Exactly solvable pieces for the SU(4) Heisenberg model on the columnar dimer square lattice, J = (1, 3/4, 2/3)

SU(4) spins, each with four colours, sit on the infinite columnar dimer square lattice. Its 2D cell has two sites (A1, A2), and A2(−1,0) is A2 shifted by (−1,0) cells. Each cell's four bonds form three symmetry classes:
class 1, J₁ = 1: A1–A2 (making dimers)
class 2, J₂ = 3/4: A1–A2(−1,0) (making dimers)
class 3, J₃ = 2/3: A1–A1(0,1), A2–A2(0,1) (making chains)
H = Σ J Pᵢⱼ counts each bond once, and Pᵢⱼ swaps two sites' colours. Bound the ground-state energy per site, e.

Decimal bounds are rounded outwards (lower ones down, upper ones up). Gaps and percentages come from the printed numbers.

Let pₖ be the mean of ⟨P⟩ over class k. The classes have 1/2, 1/2 and 1 bonds per site, so e = (1/2)p₁ + (3/8)p₂ + (2/3)p₃. An operator inequality on a small piece, averaged over its symmetry copies, constrains p₁, p₂ and p₃ in any state. Minimizing e under such constraints gives a lower bound. A piece's sites are numbered as listed. The sum C of all swaps within a set equals Σ (column − row) over the boxes of its Young diagram, which has at most four rows, and subsets' diagrams combine by the Littlewood–Richardson rule. Diagrams are given by row lengths, in the order of the C terms.

Single bonds allow −1 ≤ p₁, p₂, p₃ ≤ 1, so e ≥ −37/24, with the optimum p = (−1, −1, −1).

Stars.
(a) On the four-arm star {A1, A2, A1(0,1), A1(0,−1), A2(−1,0)}, P₁₂+P₁₃+P₁₄+P₁₅ = C(1…5) − C(2…5) has minimum −3, at [2,1³] [2,1,1] (C = −5, −2), and next −2, for example at [2,2,1] [2,2] (C = −2, 0). Its bonds 1–2 (class 1), 1–5 (class 2) and 1–3, 1–4 (class 3) give p₁ + p₂ + 2p₃ ≥ −3, which the last optimum's −4 violates.
By p₁ ≥ −1, p₂ ≥ −1 and (a), e = (1/6)p₁ + (1/24)p₂ + (1/3)(p₁ + p₂ + 2p₃) ≥ −1/6 − 1/24 − 1 = −29/24, now at p = (−1, −1, −1/2).

Complete multipartite pieces gain nothing, as p = (−1, −1, −1/2) still satisfies both inequalities kept for these pieces: 2p₁ + 2p₃ ≥ −4, from equal weights on the square {A1, A2(0,1), A2, A1(0,1)} (opposite corners first); and 2p₂ + 2p₃ ≥ −4, from equal weights on the square {A1, A2(−1,1), A1(0,1), A2(−1,0)} (opposite corners first).

Trial states give upper bounds.
A group of n sites, antisymmetrized in n colours, has P = −1 inside. Between groups of n and m sites with s colours in common, ⟨P⟩ = s/(nm).
Colour {A1, A2} with 1,2 and {A1(0,1), A2(0,1)} with 3,4, and repeat by (1,1) and (0,2). Then p₁ = −1, p₂ = 0 and p₃ = 0, so e ≤ −1/2 = −0.5.
Colour {A1, A2, A1(0,−1), A2(0,−1)} with 1,2,3,4, and repeat by (1,0) and (0,2). Then p₁ = −1, p₂ = 1/4 and p₃ = (2 × (−1) + 2 × 1/4)/4 = −3/8, so e ≤ −21/32 = −0.65625.
Random colours have e = 37/96, and the second state gains 25/24 on that.

Each row keeps the pieces above it, except in the last column. Gaps run from the exact fractions above to the −21/32 of the second state, relative to that gain.
pieces added | inequalities kept for these pieces (the strongest for each left side) | e ≥ | gap | e ≥ from these and single bonds
single bonds | 6 | −1.5417 | 85% | −1.5417
stars | 8 | −1.2084 | 53% | −1.2084
complete multipartite pieces | 2 | −1.2084 | 53% | −1.5417
Of the inequalities kept in all rows together, seven aren't printed above, as no bound in the table needs them.

So −1.2084 ≤ e ≤ −0.6562. The second state leaves slack 0 in p₁ ≥ −1, 5/4 in p₂ ≥ −1 and 3/2 in (a). Multiplied by 1/6, 1/24 and 1/3, that is 0%, 9% and 91% of the gap of 53/96. With e ≤ −21/32, single bonds and the lettered inequalities force p₁ ≤ 0.771; p₃ ≤ 0.329.

Varying J₃ alone needs no new inequality. The bound is then a broken line:
J₃ | optimal p | e ≥
0 to 3/4 | (−1, −1, −1/2) | −7/8 − (1/2)J₃
3/4 to 2 | (−1, 0, −1) | −1/2 − J₃